An exciton in a square quantum well in a magnetic field

An electron and a hole with m_h/m_e = 4 lie between hard walls at z = 0 and 0.75. With p their relative momentum in the plane and r their distance, H = ½(p + A)² − 0.4∂²/∂z_e² − 0.1∂²/∂z_h² − 1/r, and A = 0.25(−y, x), in effective atomic units. In the continuum, enclose E, the lowest level with L_z = 0 that is even about the midplane, measured from (8/9)π² + 0.25.

Bounds are rounded outwards (lower ones down, upper ones up), with the costs Δ rounded down, and θ and the lowest K up. Percentages come from the printed bounds, and the one after “at most” is rounded up.

With ρ the distance in the plane, 1/r ≤ 1/ρ, and dropping the diamagnetic term gives the two-dimensional level n = 1/2, E ≥ −2 − 0.25, the last term being B(L_z − 1)/2.

Subband n is sin(nπz/0.75). The next six pairs of electron and hole subbands of even parity, (1, 3), (2, 2), (1, 5), (2, 4), (3, 1) and (3, 3), cost 8/5, 3, 24/5, 27/5, 32/5 and 8 times (8/9)π² more than the lowest, or at least Δ = 14, 26.3, 42.1, 47.3, 56.1 and 70.1. Hydrogen's ground state and the diamagnetic inequality give ⟨1/r⟩ ≤ √(2⟨K⟩) for the whole kinetic energy K. The ratio of that bound to K's excess over the threshold falls as K grows. So in the higher subbands it is greatest at their lowest K, about 23.1, where it's √46.2/14 ≤ θ = 0.49. So 0.51Δ is left after the attraction. Let V(ρ) be the elements of 1/r from the lowest subband, with V₁ the diagonal one. Keeping that subband alone, the planar well of depth V₁ bounds E from above. Completing a square with each higher subband's remaining cost gives the deeper well W = V₁ + ΣV²/(0.51Δ), which bounds it from below. The table shows three of the V. Its W sums five, unrounded, and charges the rest of the variance to the sixth Δ.
ρ | 1/ρ | V₁ | V to (1, 3) | V to (2, 2) | V to (1, 5) | variance of 1/r | W | 0.75/ρ + 0.44 + 0.03125ρ²
0.03 | 33.3 | 10.7 | −2.2 | 4.3 | −0.046 | 73 | 14.2 | 25.4
0.05 | 20.0 | 8.72 | −1.6 | 3.0 | −0.044 | 28 | 10.3 | 15.4
0.07 | 14.3 | 7.46 | −1.2 | 2.3 | −0.043 | 14 | 8.29 | 11.2
0.1 | 10.0 | 6.19 | −0.87 | 1.6 | −0.039 | 5.9 | 6.56 | 7.94
0.2 | 5.00 | 3.97 | −0.35 | 0.64 | −0.027 | 0.75 | 4.03 | 4.19
0.3 | 3.33 | 2.92 | −0.17 | 0.31 | −0.018 | 0.16 | 2.93 | 2.94
0.5 | 2.00 | 1.88 | −0.057 | 0.10 | −0.0078 | 0.017 | 1.88 | 1.95
0.7 | 1.43 | 1.38 | −0.025 | 0.043 | −0.0038 | 0.0031 | 1.38 | 1.53
1 | 1.00 | 0.983 | −0.0095 | 0.016 | −0.0016 | 4.5e-4 | 0.983 | 1.22
2 | 0.500 | 0.498 | −0.0013 | 0.0022 | −2.3e-4 | 8.4e-6 | 0.498 | 0.940
The last column is proved to exceed W, so E ≥ −0.25 − 0.44 − 0.75²/(2·0.5²) ≥ −1.82. The mean squared separation along z is 0.5625·(1/6 − 1/π²) ≈ 0.0368, so far out V₁ ≈ 1/ρ − 0.0184/ρ³.

Fine staircases put V₁'s level between −1.3934 and −1.3882, so E ≤ −1.3882. All the V² add up to the variance of 1/r in the lowest subband, so W's sum can stop after a few terms, with the remainder charged to the next Δ:
terms | next Δ | lower | gap/binding | seconds
0 | 14 | −1.5860 | 14% | 0.4
1 | 26.3 | −1.4935 | 7.6% | 0.4
2 | 42.1 | −1.4684 | 5.8% | 0.4
3 | 47.3 | −1.4640 | 5.5% | 0.4
5 | 70.1 | −1.4537 | 4.7% | 0.4
So one subband misses at most 4.8% of the binding energy, which is taken at the upper bound. The staircases' own error is 7.9% of the last gap.

The one-subband state has ⟨ρ⟩ ≈ 0.726 and ⟨V₁⟩ ≈ 1.98, and ⟨V²⟩/Δ is 0.086/14 ≈ 0.0061 for (1, 3), 0.30/26.3 ≈ 0.011 for (2, 2), 1.9e-4/42.1 ≈ 4.5e-6 for (1, 5), 0.031/47.3 ≈ 6.6e-4 for (2, 4) and 0.086/56.1 ≈ 0.0015 for (3, 1) (uncertified).

Scaling the width, with each E measured from its own subband:
width | θ | lower | upper | gap/binding
0.225 | 0.15 | −1.81396 | −1.80538 | 0.48%
0.45 | 0.3 | −1.6050 | −1.5805 | 1.6%
0.6 | 0.39 | −1.5149 | −1.4741 | 2.8%
0.75 | 0.49 | −1.4537 | −1.3882 | 4.7%
0.9 | 0.59 | −1.423 | −1.316 | 8.1%